7 repelling beads joined by 11 springs

Classical beads a to g move in three dimensions. Each of the springs ab, ae, bc, bd, be, cd, ce, de, df, dg, fg has the energy r²/2, and each of the 21 pairs of beads adds 1/r, r being their distance. Springs can cross. Enclose the lowest energy E₀.

Bounds are rounded outwards (lower ones down, upper ones up), the best c down, and energies in other dimensions up. Unless stated otherwise, gaps come from the printed bounds.

For any w > 0, 1/r ≥ m(w) − wr²/2 with m = (3/2)w^(1/3), and equality at w = 1/r³. Giving each pair a weight w leaves Σ m(w) plus a quadratic form in the positions, with the matrix Ω = L − L(w), where L is the springs' graph Laplacian and L(w) that of the weights. So Ω ⪰ 0 proves E₀ ≥ Σ m(w).

Equal weights. The degrees are 2, 4, 3, 5, 4, 2, 2, and det(λ − L) = λ(λ − 3)(λ − 5)(λ⁴ − 14λ³ + 65λ² − 112λ + 56). Its lowest nonzero root, 0.8395, must cover the eigenvalue 7w of L(w), so w = 0.1199 (rounded down) and E₀ ≥ 15.53.

Paths. There are 11, 8, 2 pairs at graph distances D = 1, 2, 3. Try w = c/D³. By Cauchy–Schwarz a pair's r² is at most D times the sum of r² along a shortest path, so it loads each spring there by c/D², shared equally among such paths. The loads, divided by c, are
df dg: 1 + 3/4 + 1/9 = 1.8611
bd de: 1 + (5/2)/4 + 1/9 = 1.7361
cd: 1 + 2/4 = 1.5
ab ae: 1 + 1/4 + 1/9 = 1.3611
bc ce: 1 + (1/2)/4 = 1.125
be fg: 1
Loads up to 1 keep Ω ⪰ 0, so c ≈ 0.5373. The unrounded c gives m ≈ 1.2195, 0.6097, 0.4065 and E₀ ≥ 19.10. Testing Ω directly allows c = 0.582, for 19.62.

Free weights. E is convex in the Gram matrix of the beads, so its minimum in 6 dimensions is easy to find, and its unrounded distances give the best w, here rounded down.
pairs | D | r | w | m | r in 3D
ab ae | 1 | 1.133 | 0.686 | 1.32292 | 1.13
bc ce | 1 | 1.035 | 0.902 | 1.44931 | 1.03
bd de | 1 | 1.259 | 0.5 | 1.19055 | 1.26
be | 1 | 0.897 | 1.38 | 1.67000 | 0.90
cd | 1 | 1.111 | 0.728 | 1.34938 | 1.11
df dg | 1 | 1.268 | 0.489 | 1.18176 | 1.27
fg | 1 | 0.961 | 1.12 | 1.55775 | 0.96
ac | 2 | 1.846 | 0.158 | 0.81092 | 1.85
ad | 2 | 2.181 | 0.0964 | 0.68778 | 2.18
bf bg ef eg | 2 | 2.427 | 0.0699 | 0.61790 | 2.34–2.52
cf cg | 2 | 2.229 | 0.0902 | 0.67271 | 2.23
af ag | 3 | 3.332 | 0.027 | 0.45000 | 3.33
Ω has the diagonal 0.32, 0.392, 0.13, 2.198, 0.392, 0.134, 0.134, and exact elimination finds only the positive pivots 0.320, 0.08, 0.01, 0.06, 0.002, 0.007. So E₀ ≥ 21.081. Weights of 14 digits (<0.01 s) give 21.0948, and with the best of 150 descents in 3D,
21.0948 ≤ E₀ ≤ 21.0982.

Relative to the upper bound, the gap is 26% with equal weights, 9.5% with paths, 7.0% with the best c and 0.016% with free weights. The relaxed optimum spans 4 dimensions (numerically), with Σx² = 9.34, 0.928, 0.462, 0.402 along its principal axes. The trial has Σx² = 9.36, 0.927, 0.861. Of the gap, from unrounded values, under 0.1% is the quadratic form Ω, and the tangents lose over 99.9%, led by the row of bf (99.4%). The best energies found in 1D (23.0602) and in 2D (21.2817) obey the same bound.